Cs³⁸⁺ with a weaker or stronger exclusion principle

Cs³⁸⁺ (chlorine-like caesium) has 17 electrons and a fixed nucleus, with H = Σᵢ(−½∇ᵢ² − 55/rᵢ) + W (continuum, nonrelativistic, atomic units), where W sums 1/rᵢⱼ over 136 pairs. Suppose that the electrons were fermions with g spin states: g = 2 is the real case, and g = 17 has the same lowest energy as bosons. Bound the lowest energy E(g) for g = 1, 2, 3, 5, 8 and 17.

Bounds on energies and on their ratios are rounded outwards (lower ones down, upper ones up). Gaps and percentages come from the printed numbers.

Without W, shell n holds gn² particles at −1512.5/n²:

g | shell populations | Σ 1/(2n²) | E(g) ≥
1 | 1, 4, 9, 3 | 51/32 | −4822
2 | 2, 8, 7 | 43/18 | −7227
3 | 3, 12, 2 | 28/9 | −9412
5 | 5, 12 | 4 | −12100
8 | 8, 9 | 41/8 | −15504
17 | 17 | 17/2 | −25713

Smearing the 17 electrons to Gaussians of width s lowers their repulsion, and their difference from a screening charge (charges q shaped like exp(−r²/a²)) has a positive Coulomb energy. Dropping that square gives Onsager's inequality W ≥ Σᵢu(rᵢ) − D, with u(r) = maxₛ[Σq erf(r/√(a² + s²))/r − 1/(√(2π)s)] and D = ΣΣqq′/√(π(a² + a′²)). That leaves independent electrons, whose lowest levels we add up. This holds for every g, with g(2l + 1) places in each level of −½∇² − 55/r + u.

For g = 1, (q, a) = (1, 0.036), (3.2, 0.083), (8.4, 0.2), (4.3, 0.44) gives D ≤ 574.44 and, per electron, the lower bounds 1s −1407.54, 2s −297.46, 2p³ −292.38, 3s −113.83, 3p³ −111.21, 3d⁵ −106.16, 4s −58.61, 4p² −57.35, so E(1) ≥ −3733.71 − 574.44 ≥ −4309. Hartree–Fock for 1s 2s 2p³ 3s 3p³ 3d⁵ 4s 4p² gives E(1) ≤ −4259.

For g = 2, (q, a) = (1.9, 0.028), (6.6, 0.082), (8.4, 0.24) gives D ≤ 865.14 (the unrounded sum of self-energies near 51.4, 212, 117 and cross terms near 163, 74.5, 247) and, per electron, the lower bounds 1s² −1357.19, 2s² −276.33, 2p⁶ −267.14, 3s² −106.74, 3p⁵ −103.18, so E(2) ≥ −5599.26 − 865.14 ≥ −6465. Hartree–Fock for [Ne] 3s² 3p⁵ gives E(2) ≤ −6363.

For g = 3, (q, a) = (2.4, 0.024), (9.6, 0.082), (4.9, 0.2) gives D ≤ 1207.73 and, per electron, the lower bounds 1s³ −1312.39, 2s³ −258.18, 2p⁹ −245.63, 3s² −101.75, so E(3) ≥ −7125.88 − 1207.73 ≥ −8334. Hartree–Fock for 1s³ 2s³ 2p⁹ 3s² gives E(3) ≤ −8178.

For g = 5, (q, a) = (1.6, 0.016), (2.9, 0.03), (6.8, 0.08), (5.7, 0.14) gives D ≤ 1538.29 and, per electron, the lower bounds 1s⁵ −1266.84, 2s⁵ −247.42, 2p⁷ −232.84, so E(5) ≥ −9201.18 − 1538.29 ≥ −10740. Hartree–Fock for 1s⁵ 2s⁵ 2p⁷ gives E(5) ≤ −10519.

For g = 8, (q, a) = (2.2, 0.014), (4.8, 0.028), (4.5, 0.08), (5.5, 0.14) gives D ≤ 1938.00 and, per electron, the lower bounds 1s⁸ −1216.06, 2s⁸ −241.48, 2p −225.74, so E(8) ≥ −11886.06 − 1938.00 ≥ −13825. Hartree–Fock for 1s⁸ 2s⁸ 2p gives E(8) ≤ −13507.

For g = 17, (q, a) = (2.6, 0.012), (9, 0.024), (5.4, 0.045) gives D ≤ 4229.16 (the unrounded sum of self-energies near 225, 1346, 259 and cross terms near 984, 340, 1075) and, per electron, the lower bounds 1s¹⁷ −1042.81, so E(17) ≥ −17727.77 − 4229.16 ≥ −21957. Hartree–Fock for 1s¹⁷ gives E(17) ≤ −21279. By hand, 17 copies of exp(−ζr) with ζ = 55 − 5 × 16/16 = 50 give −17ζ²/2 ≤ −21250.

Each gap, split by evaluating the steps in the determinant, against its exchange and self-interaction energy X (uncertified):

g | gap | gap/upper bound's size | smearing loss | dropped square | the rest | X | gap/X
1 | 50 | 1.2% | 18 | 30 | 2 | 92.3 | 0.54
2 | 102 | 1.6% | 46 | 54 | 2 | 113 | 0.90
3 | 156 | 1.9% | 73 | 81 | 2 | 137 | 1.1
5 | 221 | 2.1% | 103 | 116 | 2 | 156 | 1.4
8 | 318 | 2.4% | 145 | 170 | 3 | 173 | 1.8
17 | 678 | 3.2% | 295 | 377 | 6 | 262 | 2.6

Thomas–Fermi theory would make E proportional to g^(2/3), which ratios of the bounds can test.

g | (g/2)^(2/3) | E(g)/E(2), certified | that scaling is
1 | 0.630 | 0.658 to 0.678 | too small
3 | 1.310 | 1.264 to 1.310 | not refuted
5 | 1.842 | 1.627 to 1.688 | too large
8 | 2.520 | 2.089 to 2.173 | too large
17 | 4.165 | 3.291 to 3.451 | too large

So the exclusion principle costs Cs³⁸⁺ between 14814 and 15594 hartree.